Extinction rate of a population with one-way infection, drift and triplet annihilation

Each site of an infinite chain is empty (0) or holds a particle (1). Strings of adjacent sites change as follows:
1 → 0 at rate 1
10 → 11 at rate 1
01 → 10 at rate 0.5
111 → 000 at rate 1.5
Bound the gap α above the empty state: the supremum of the rates at which the mean particle number decays exponentially from every finite start.

Bounds are rounded outwards (lower ones down, upper ones up). The percentage width comes from the printed bounds.

Let [w] count the occurrences of a pattern w, with * for any site, and let a prime denote the expected rate of change. Empty sites can be eliminated, as in [10] = [1] − [11]. Then
[1]′ = −[11] − 4.5[111]
[11]′ = [1] − 3.5[11] + 1.5[1*1] − 4[111] − 3[1111]
[1*1]′ = 1.5[11] − 3[1*1] − 2.5[111] + 1.5[1**1] − 0.5[1*11] − 0.5[11*1] − 3[1111] − 1.5[1*111] − 1.5[111*1]
[111]′ = [11] + [1*1] − 7[111] + [1*11] + 0.5[11*1] − 4[1111] − 3[11111]

Lower bounds. These equations need not close. It is enough to find a combination F, at least a multiple of the particle number, with F′ ≤ −γF in every finite configuration; then α ≥ γ.
- F = [1] has F′ = −[11] − 4.5[111]. On the configurations 1, 11, 101, 111, 1001, 1011, 1101, 1111, −F′/F is 0, 0.50, 0, 2.17, 0, 0.33, 0.33, 3.00. In general −F′ = [11] + 4.5[111] ≥ 0, which does not show decay.
- F = 3[1] − [11] = 2[1] + [01] has F′ = −[1] + 0.5[11] − 1.5[1*1] − 9.5[111] + 3[1111]. On the configurations 1, 11, 101, 111, 1001, 1011, 1101, 1111, −F′/F is 0.33, 0.30, 0.58, 1.86, 0.33, 0.50, 0.50, 2.39. In general −F′ − 0.3F = 0.1[010] + 1.5[101] + 7.9[111] + 3[0111] ≥ 0, so α ≥ 0.3.
- F = 30[1] − 13[11] − 7[1*1] + [111] = 11[1] + 12[01] + 7[001] + 6[011] has F′ = −13[1] + 6[11] + 2.5[1*1] − 72.5[111] − 10.5[1**1] + 4.5[1*11] + 4[11*1] + 56[1111] + 10.5[1*111] + 10.5[111*1] − 3[11111]. On the configurations 1, 11, 101, 111, 1001, 1011, 1101, 1111, −F′/F is 0.43, 0.43, 0.44, 1.67, 0.61, 0.52, 0.53, 1.74. In general −F′ − 0.42F = 0.13[1] + 0.71[101] + 0.25[111] + 0.27[0010] + 57.5[0111] + 10.5[1001] + 5.73[1011] + 10.5[00111] + 6.5[01101] + 18[01111] + 4[11100] ≥ 0, so α ≥ 0.42.

Upper bounds. Ending the process once its particles span more than 3 sites only speeds the decay. The shapes 1, 11, 101, 111 then have the generator G = [[−2,1,0,0], [2,−3.5,0.5,1], [2,0.5,−5,1], [0,2,1,−6]]. The vector f = (16, 18, 12, 9) has −Gf = (14, 16, 10, 6) ≤ 0.889f, so α ≤ 0.889. Widths 2, 4, 6, 9, 12 with f optimized give 1.15, 0.734, 0.644, 0.6148, 0.6104 (the last in 4 s).

An F with F′ ≥ −γF likewise gives α ≤ γ. Linear programs over the patterns up to each length, verified in integers, give:
length | α ≥ | α ≤ | seconds
1 | none | 5.50 | 0.2
2 | 0.313 | 1.85 | 0.2
3 | 0.430 | 1.25 | 0.2
4 | 0.569 | 0.833 | 0.2
5 | 0.599 | 0.701 | 0.3
6 | 0.6065 | 0.652 | 0.7
8 | 0.6092 | 0.620 | 11

So 0.6092 ≤ α ≤ 0.6104, a width of 0.20% of the upper bound. Of the lengths tried, 2 is the first to prove exponential extinction.